Onsager's lower bound for Tb³⁶⁺

Tb³⁶⁺ (copper-like terbium) has 29 electrons and a fixed nucleus, with H = Σᵢ(−½∇ᵢ² − 65/rᵢ) + W (continuum, nonrelativistic, atomic units), where W sums 1/rᵢⱼ over 406 pairs. Bound its lowest energy E by replacing W with a one-electron potential.

Bounds are rounded outwards (lower ones down, upper ones up). Gaps and percentages come from the printed numbers.

The Hartree–Fock determinant [Ar] 3d¹⁰ 4s ²S gives E ≤ −10471. Its repulsion, 2110, is a spherical Hartree energy of 2301 less X = 191 for exchange and self-interaction. Dropping W leaves hydrogenic shells with 2, 8, 18 and 1 electrons, so E ≥ −65²(2/2 + 8/8 + 18/18 + 1/32) ≥ −12808.

Smear each electron into a unit cloud ∝ exp(−|x − xᵢ|²/s²). By Newton's theorem two clouds repel by at most 1/rᵢⱼ, and the 29 clouds minus any screening charge σ have positive Coulomb energy, a square that we drop. If σ is a sum of Gaussians with charges q and radii a,

W ≥ Σᵢu(rᵢ) − D,  u(r) = Σq erf(r/√(a² + s²))/r − 1/(√(2π)s),  D = ΣΣqq′/√(π(a² + a′²)).

The electrons are now independent, so E is at least the sum of the 29 lowest levels of −½∇² − 65/r + u, less D. One Gaussian, with q = 26.8, a = 0.14 and s = 0.048, makes u = 26.8 erf(r/√0.021904)/r − 1/(0.048√(2π)) and D = 26.8²/(0.14√(2π)) ≤ 2046.69. Sturm counts bound the levels from below, per electron: 1s² −1918.65, 2s² −358.40, 2p⁶ −351.63, 3s² −123.89, 3p⁶ −118.22, 3d¹⁰ −104.83, 4s −66.89, so E ≥ −8736.17 − 2046.69 ≥ −10783.

Mean radii run from 0.023 to 0.50, so let each electron take, at each r, the allowed s that makes u largest. Each row refits the parameters (the first four rows start from the later ones), and its gap is measured from −10471.

Gaussians in σ | total charge | allowed widths | E ≥ | gap | gap/X | seconds
1 | 26.8 | 0.048 | −10783 | 312 | 1.63 | 0.9
4 | 28.9 | 0.043 | −10744 | 273 | 1.43 | 0.7
4 | 28.94 | 0.028, 0.069 | −10680 | 209 | 1.09 | 0.7
4 | 29 | 0.022, 0.042, 0.082 | −10666 | 195 | 1.02 | 0.9
1 | 26.1 | all | −10728 | 257 | 1.35 | 0.5
2 | 28.5 | all | −10653 | 182 | 0.953 | 0.6
3 | 28.7 | all | −10649 | 178 | 0.932 | 2
4 | 29 | all | −10648 | 177 | 0.927 | 2

Of the first row's gap, more Gaussians alone remove 13%, free widths alone 18%, and both 43%.

With the single width 0.043, (q, a) = (1.1, 0.045), (5.7, 0.068), (15.7, 0.17), (6.4, 0.27) gives D ≤ 2121.61 and, per electron, the lower bounds 1s² −1899.11, 2s² −354.04, 2p⁶ −344.36, 3s² −121.88, 3p⁶ −116.35, 3d¹⁰ −104.31, 4s −64.25, so E ≥ −8621.67 − 2121.61 ≥ −10744.

The last row's (q, a) = (1.6, 0.022), (5.8, 0.064), (15.6, 0.17), (6, 0.31) gives D ≤ 2212.27 (the unrounded sum of self-energies near 46.4, 210, 571, 46.3 and cross terms near 155, 164, 34.9, 562, 124, 299). At a few radii, with one term for each Gaussian and the smeared electron's self-energy last, adding the terms as rounded:

r | best s | u(r) | screened charge 65 − ru
0.01 | 0.016 | 63 + 98 + 103 + 22 − 25 = 261 | 62.4
0.02 | 0.018 | 54 + 96 + 103 + 22 − 22 = 253 | 59.9
0.05 | 0.027 | 30.6 + 80.2 + 99.5 + 21.6 − 14.8 = 217.1 | 54.1
0.1 | 0.042 | 16.0 + 54.2 + 90.6 + 20.9 − 9.5 = 172.2 | 47.8
0.2 | 0.071 | 8.0 + 28.9 + 68.3 + 18.8 − 5.6 = 118.4 | 41.3
0.5 | 0.20 | 3.20 + 11.59 + 30.98 + 11.34 − 1.99 = 55.12 | 37.4
1 | 0.45 | 1.60 + 5.79 + 15.55 + 5.94 − 0.89 = 27.99 | 37.0

Its lowest levels, beside those of the bare nucleus:

subshell | electrons | −65²/2n² | level ≥ | running sum
1s | 2 | −2113 | −1864.87 | −3729.74
2s | 2 | −528 | −348.29 | −4426.32
2p | 6 | −528 | −335.96 | −6442.08
3s | 2 | −235 | −118.41 | −6678.90
3p | 6 | −235 | −112.79 | −7355.64
3d | 10 | −235 | −102.21 | −8377.74
4s | 1 | −132 | −57.92 | −8435.66

So E ≥ −8435.66 − 2212.27 ≥ −10648, and the gap of 177 is 1.7% of the upper bound's size and 8.4% of the repulsion. Deleting each Gaussian in turn, without refitting, costs 43, 233, 605 and 47.

Evaluating each step in the determinant splits the gap (uncertified):

source | first row | last row
smearing | 155.8 | 78.6
square: clouds about their mean | 115.1 | 96.2
square: that mean minus σ | 34.3 | 0.3
the rest: orbital relaxation, mesh and rounding | 6.8 | 1.9

The hole energy, u minus the potential of σ, stands in for exchange. Per electron:

orbital | ⟨r⟩ | s there | exchange | hole energy | ratio
1s | 0.023 | 0.018 | −22.6 | −34.3 | 1.5
2s | 0.099 | 0.042 | −9.05 | −15.8 | 1.7
2p | 0.084 | 0.037 | −8.95 | −17.6 | 2.0
3s | 0.25 | 0.088 | −4.30 | −7.77 | 1.8
3p | 0.24 | 0.084 | −4.13 | −8.18 | 2.0
3d | 0.21 | 0.074 | −3.95 | −8.67 | 2.2
4s | 0.50 | 0.20 | −1.35 | −3.60 | 2.7

Summed over the determinant's electrons, hole energies overshoot exchange by 23, 65, 78 and 2.3 in shells n = 1, 2, 3 and 4. The gap is 3.1 times the 4s orbital's binding energy, 56.5, far too coarse for ionization energies.